O(4) quantum rotors on the chain

Each site of the infinite chain has a unit vector n with 4 components, whose squared angular momentum L² has levels l(l + 2). A site has 2 neighbours.
H = ½ Σ L_i² − 3 Σ_⟨ij⟩ n_i·n_j.
Bound the ground-state energy per site, e.

Bounds are rounded outwards (lower ones down, upper ones up). Gaps come from the printed bounds.

Write the coupling as −3n·γn, where the matrix γ has 1/2 on bonds. Then −1 ≤ γ ≤ 1, and dropping L² gives e ≥ −3. Next give each bond the share |γ_ij| of its ends' kinetic energy. Its ground state is rotation invariant, and there it is |γ_ij| times the pendulum L² − 6 cos θ, with cos θ = n_i·n_j, which is tridiagonal on the zonal harmonics C_l, since cos θ C_l = ((l + 2)C_(l+1) + l C_(l−1))/(2l + 2). Its off-diagonal entries are negative, so putting any positive numbers in place of the C_l bounds it by the least ratio of a row's value to its C_l. Successive ratios C_l/C_(l−1) = 0.357, 0.209, 0.135, 0.107, 1, 1, … give at least −2.144. The shares add up to ½ per site, so e ≥ −1.072.

Completing a square gives L_i² ≥ div F_i − F_i² for any tangent field F_i. For a matrix B = b(γ), let F_i be the part of (Bn)_i tangent to the sphere, and s = n_i·(Bn)_i. Then L_i² ≥ 3(B_ii − s) + s² − (Bn)_i², and s² − 3s ≥ −9/4. What is left of H is a quadratic form in unit vectors, which its extreme eigenvalue bounds, so
e ≥ (3/2) tr b − 9/8 − ½ max(b² + 6γ),
with the trace taken per site and the maximum over −1 ≤ γ ≤ 1. Closed walks give tr γ² = 2/2² = 1/2, tr γ⁴ = 6/2⁴ and tr γ⁶ = 20/2⁶, while tr γ = tr γ³ = tr γ⁵ = 0.
b = 2.27 − 1.32γ has tr b = 2.27 and b² + 6γ = 5.1529 + 0.0072γ + 1.7424γ² ≤ 6.903, so e ≥ −1.172.
b = 2.51 − 1.36γ − 0.4γ² has tr b = 2.31 and b² + 6γ = 6.3001 − 0.8272γ − 0.1584γ² + 1.088γ³ + 0.16γ⁴ ≤ 6.563, so e ≥ −0.942.
b = 2.53 − 1.19γ − 0.45γ² − 0.25γ³ has tr b = 2.305 and b² + 6γ = 6.4009 − 0.0214γ − 0.8609γ² − 0.194γ³ + 0.7975γ⁴ + 0.225γ⁵ + 0.0625γ⁶ ≤ 6.41, so e ≥ −0.873.
The spherical model's b = √(6.134 − 6γ) has tr b ≥ 2.2561 by Gauss quadrature, so e ≥ −0.808.

From above, independent rotors with |ψ|² = exp(κ cos θ) have ⟨cos θ⟩ = m(κ) = I₂(κ)/I₁(κ) and energy (3/8)κm − 3m². At κ = 3.3, m = 0.5989 and e ≤ −0.334. Let h = 6γn. The Jastrow state |ψ|² = exp(½β Σ n·h) has, by parts, the energy ((3/8)β − ½)⟨n·h⟩. Take β = 0.59. Its bonds are independent, so ⟨n·h⟩ = 6m(1.77) ≥ 2.3645, and e ≤ −0.659.

The table collects the lower bounds, by the degree of b. Gaps to −0.659 are relative to the best trial state's |e|, 0.659.
method | e ≥ | gap | seconds
single bonds | −1.072 | 63% | –
degree 1 | −1.172 | 78% | 0.005
degree 2 | −0.942 | 43% | 0.007
degree 3 | −0.873 | 32% | 0.009
degree 5 | −0.828 | 26% | 0.01
degree 8 | −0.814 | 24% | 0.05
square root | −0.808 | 23% | 0.1
So −0.808 ≤ e ≤ −0.659. Second-order perturbation theory gives −(9)/12 ≈ −0.750, which isn't excluded. Spin waves give −3 + 3/2 × 2.205 ≈ 0.31, above a trial state.

With N components, the coupling scaled as N(N − 1), and the better lower bound's gap relative to the size of the upper bound:
N | factor | e ≥ (bonds) | e ≥ (square root) | e ≤ | state | gap
2 | 1/6 | −0.190 | −0.175 | −0.112 | Jastrow | 56%
3 | 1/2 | −0.548 | −0.438 | −0.332 | Jastrow | 32%
5 | 5/3 | −1.765 | −1.286 | −1.091 | Jastrow | 18%
9 | 6 | −6.22 | −4.29 | −3.87 | Jastrow | 11%
16 | 20 | −20.46 | −13.72 | −12.80 | Jastrow | 7.2%
32 | 248/3 | −83.81 | −55.27 | −52.71 | Jastrow | 4.9%